Temple and Schur bounds for Ni₄ as a three-armed star

All 4 sites are Ni²⁺ (s = 1). H = Σ J Sᵢ·Sⱼ over 3 bonds (model values, cm⁻¹):
J = 11 on 1–2
J = 10 on 1–3
J = 9 on 1–4
Bound E(S), the lowest energy of total spin S, and find the ground state's spin.

Bounds are rounded outwards (lower ones down, upper ones up), and the squared elements w and the terms of Schur's sum are rounded up. Errors and differences come from the printed numbers.

With S(…) summing spins, H is H₀ = 10 S₁·S(2,3,4) plus V = S₁·S₂ − S₁·S₄. If S(2,4) and S(2,3,4) have spins a and b, H₀ has Kambe's levels ε = −5 b(b+1) + 5 S(S+1) − 10. Piece by piece,
  S₁·S₂ ≥ −1×(1 + 1) = −2
  −S₁·S₄ ≥ −1×1 = −1
So V ≥ −2 − 1 = −3.

By Weyl, a sector's nth level is at least its nth ε − 3; ρ is this bound for n = 2. Its first Kambe state has ⟨H⟩ = η ≥ E, where each bond of V adds J × projection factors × the dot product of the groups it joins. V's squared elements w to other states follow from 6j symbols, and only nonzero ones are listed. Temple gives E ≥ η − Σw/(ρ − η) if η < ρ. The Schur complement gives E ≥ L if L < ρ and Σ w/(ε − 3 − L) ≤ η − L.

S = 2, 6 multiplets: (a, b) = (2, 3) at ε = −40, (1, 2) at −10, (2, 2) at −10, (0, 1) at 10, …
  η = −40 + 1×(1/3)×(−4) − 1×(1/3)×(−4) = −40, and ρ = −13.
  To (1, 2) at −10: w = (1 + 1)²×7/15 < 1.867
  Temple: E ≥ −40 − 1.867/27 ≥ −40.0692.
  Schur: L = −40.069 works, as 1.867/27.069 ≤ 0.06898 ≤ 0.069.

S = 1, 6 multiplets: (a, b) = (1, 2) at ε = −30, (2, 2) at −30, (0, 1) at −10, (1, 1) at −10, …
  η = −30 + 1×(1/4)×(−3) − 1×(1/4)×(−3) = −30. The lowest ε is degenerate, so Weyl's E ≥ −33 stands.

Diagonalization certifies −40.062267 ≤ E(2) ≤ −40.062266. Errors from that upper end, relative to η − E ≈ −40 + 40.062266 = 0.062266, with Schur and Ritz keeping the lowest Kambe states exactly:
  Weyl: ≥ −43 (4718%)
  Temple: ≥ −40.0692 (11%)
  1 state: ≥ −40.069 (11%), ≤ −40 (100%)
  3 states: ≥ −40.062278 (0.019%), ≤ −40.06209 (0.28%)

For other spins Weyl gives E(0) ≥ −23 from (0, 1), E(3) ≥ −13 from (2, 3), E(4) ≥ 27 from (2, 3). So S = 2 is lowest, by between −33 + 40.062266 = 7.062266 and −30 + 40.062267 = 10.062267 cm⁻¹.